A ring of 12 squares around 2/5 of a flux quantum

· A B C D E
· F ○ G H ·
I J K L · ·

A flux f = 2/5 threads the hole ○, and the lettered unit squares are field-free, with Neumann walls. Bound the lowest eigenvalue λ₁ of the continuum magnetic Laplacian.

Bounds, including those on the difference between two levels, are rounded outwards (lower ones down, upper ones up). Gaps and that difference come from the printed bounds.

For an upper bound, let ψ have constant modulus, and let its phase change only across the strips from the hole to the outside: B, F and K of length 1; GH of length 2. They add like resistors, to Σ1/length = 7/2, so λ₁ ≤ (4π/5)²/(12×7/2) ≤ 0.151.

From below, split ψ into its means on the squares and a remainder, which costs at least π². That gives 1/λ₁ ≤ 1/a + 1/π², where a is the lowest level of the squares' graph Laplacian, with the phase 4π/5 on JK. Less 0.0618, that matrix has these Gaussian pivots:

square | neighbours | diagonal | pivot
A | B F | 1.9382 | 1.938
B | A C | 1.9382 | 1.422
C | B D G | 2.9382 | 2.235
D | C E H | 2.9382 | 2.491
E | D | 0.9382 | 0.537
F | A J | 1.9382 | 1.158
G | C H L | 2.9382 | 2.311
H | D G | 1.9382 | 0.454
I | J | 0.9382 | 0.938
J | F I K | 2.9382 | 0.902
K | J L | 1.9382 | 0.829
L | G K | 1.9382 | 0.00068

All 12 are positive, so a > 0.0618 and λ₁ ≥ 0.0614. On Crouzeix–Raviart triangles of diameter h:

h | edges | Liu's bound | linear Ritz | gap/Ritz | time
1 | 83 | 0.0703 | 0.0926 | 24% | 20 ms
1/2 | 310 | 0.0755 | 0.0845 | 11% | 20 ms
1/4 | 1196 | 0.0779 | 0.0815 | 4.4% | 50 ms
1/8 | 4696 | 0.0789 | 0.0804 | 1.9% | 0.2 s

Given Liu's bound on a higher level, Lehmann–Goerisch with quartic elements encloses two.

f | graph bound | given | λ₁ | λ₂ | strips' bound
1/12 | 0.00292 | λ₃ ≥ 0.739 | 0.003817 to 0.003819 | 0.3003 to 0.3004 | π²/1512 ≤ 0.00653
1/6 | 0.0115 | λ₃ ≥ 0.733 | 0.01512 to 0.01513 | 0.2804 to 0.2805 | π²/378 ≤ 0.0262
1/4 | 0.0257 | λ₃ ≥ 0.726 | 0.03342 to 0.03344 | 0.2507 to 0.2508 | π²/168 ≤ 0.0588
1/3 | 0.0443 | λ₃ ≥ 0.72 | 0.05766 to 0.05768 | 0.2155 to 0.2156 | 2π²/189 ≤ 0.105
2/5 | 0.0614 | λ₃ ≥ 0.717 | 0.07960 to 0.07961 | 0.1870 to 0.1871 | 8π²/525 ≤ 0.151
5/12 | 0.0656 | λ₃ ≥ 0.717 | 0.08500 to 0.08502 | 0.1804 to 0.1805 | 25π²/1512 ≤ 0.164
1/2 | 0.0790 | λ₃ ≥ 0.716 | 0.1021 to 0.1022 | 0.1605 to 0.1606 | π²/42 ≤ 0.235

At f = 1/2 they avoid crossing by 0.0583 to 0.0585, and the lower quartic state has these probabilities, in percent and uncertified:

   ·  2.0  6.1 12.2 17.0 20.3
   ·  0.2    ○ 11.9 15.6    ·
 0.7  1.0  4.1  8.9    ·    ·